A strict-correlation bound on the ground state of four electrons hopping on 10 sites of a diamond lattice

A finite lattice model has four spin-polarized electrons, at most one per site. With coordinates in units of 1/√3, the sites are A (1,2,0), B (0,1,1), C (4,1,1), D (2,3,1), E (1,0,2), F (3,2,2), G (2,1,3), H (3,0,4), J (1,2,4), K (2,3,5). The softened Coulomb pair energy 200/√(r² + 2) is rounded to w = 115, 93, 84, 74, 69, 63, 60 at squared distances r² = 1, 8/3, 11/3, 16/3, 19/3, 8, 9. A trap 12r² around G gives the rounded site energies v = A 44, B 32, C 32, D 32, E 12, F 12, G 0, H 12, J 12, K 32. With n_i counting the particles on site i, the Hamiltonian is Ĥ = T + Σ v_i n_i + W, where W is the total repulsion and T hops with amplitude −t = −50 along the bonds AB, AD, BE, CF, DF, EG, FG, GH, GJ, JK. E₀ is its lowest eigenvalue.

Bounds are rounded outwards (lower ones down, upper ones up). Gaps come from the printed numbers.

The pair energies are
    B  C   D   E   F   G   H   J   K
A 115 84 115  93  93  84  63  74  60
B     74  93 115  84  93  69  84  63
C         93  84 115  93  84  69  63
D             84 115  93  69  84  74
E                 93 115  93  93  69
F                    115  93  93  84
G                        115 115  93
H                             93  84
J                                115

Upper bounds. Without hopping, the best configuration (list of occupied sites) is BCHK, with repulsion 74 + 69 + 63 + 84 + 63 + 84 = 437 and site energy 108, so E₀ ≤ 545. A trial vector from diagonalizing 210 states gives E₀ ≤ 311.09, with ⟨n⟩ = A 0.37, B 0.45, C 0.33, D 0.29, E 0.31, F 0.42, G 0.40, H 0.42, J 0.41, K 0.60. Gaps are relative to the 233.91 that hopping gains.

Lower bounds. For any potential u, Ĥ = (T + Σ (v_i + u_i) n_i) + (W − Σ u_i n_i). The first part describes free fermions, and is at least the sum of its lowest filled levels, which are rounded down here. The second is classical, and is at least its minimum over the 210 configurations.
1. Take u = 0. The filled levels sum to −105.85 − 48.69 − 39.00 − 17.50 = −211.04. The classical minimum is 437, at BCHK. So E₀ ≥ 225.96 (gap 36%).
2. Take u = −v, which leaves bare hopping. The filled levels sum to −117.20 − 74.84 − 62.12 − 40.01 = −294.17. The classical minimum is 437 + 108 = 545, at BCHK. So E₀ ≥ 250.83 (gap 26%).
3. Take the mean field of the trial occupations, Σ_{j≠i} w_ij ⟨n_j⟩, rounded and shifted: u = (38, 34, 35, 65, 73, 77, 97, 36, 65, 0). The filled levels sum to −34.65 − 3.90 + 12.72 + 21.57 = −4.26. The classical minimum is 507 − 238 = 269, at CDEJ. So E₀ ≥ 264.74 (gap 20%).
4. Maximize over u, which is Kohn–Sham theory with the strictly correlated functional, and round: u = (12, 19, 9, 35, 42, 59, 72, 17, 42, 0). The filled levels sum to −57.02 − 21.15 − 6.61 + 3.77 = −81.01. The classical minimum is 492 − 113 = 379, at AEFK (tied with AFHJ, BCGK, BDHJ, BFHJ, CDEJ, DEGK and DEHK). So E₀ ≥ 297.99 (gap 5.6%).

Before u is rounded, mixtures of the free ground states and of the classical minima share one density, A 0.38, B 0.44, C 0.34, D 0.29, E 0.33, F 0.41, G 0.40, H 0.41, J 0.42, K 0.58 (uncertified). The determinant of the filled levels is itself a trial state, with energy at most 312.3. The gap of 13.10 has two sources: the trial vector lies 0.99 above step 4's sum of levels and 12.11 above its classical minimum. Eight of the vector's likeliest configurations are
configuration | repulsion W | Σu | W − Σu above its minimum | probability
BFHK | 84 + 69 + 63 + 93 + 84 + 84 = 477 | 95 | 3 | 0.044
BFGK | 84 + 93 + 63 + 115 + 84 + 93 = 532 | 150 | 3 | 0.038
BFHJ | 84 + 69 + 84 + 93 + 93 + 93 = 516 | 137 | 0 | 0.035
BCGK | 74 + 93 + 63 + 93 + 63 + 93 = 479 | 100 | 0 | 0.033
ACGK | 84 + 84 + 60 + 93 + 63 + 93 = 477 | 93 | 5 | 0.030
AFGK | 93 + 84 + 60 + 115 + 84 + 93 = 529 | 143 | 7 | 0.030
BDGK | 93 + 93 + 63 + 93 + 74 + 93 = 509 | 126 | 4 | 0.028
BCHK | 74 + 69 + 63 + 84 + 63 + 84 = 437 | 45 | 13 | 0.028

Changing the hopping, with u optimized anew and each gap relative to that hopping's gain:
t | E₀ ≥, with u = 0 | E₀ ≥, best u | E₀ ≤ | gap
2 | 471.1 | 543.638 | 543.921 | 26%
8 | 452.8 | 525.40 | 529.63 | 28%
20 | 395.7 | 465.87 | 476.10 | 15%
50 | 225.9 | 297.99 | 311.09 | 5.6%
80 | 50.9 | 124.69 | 137.95 | 3.3%
200 | −653.6 | −577.79 | −564.48 | 1.2%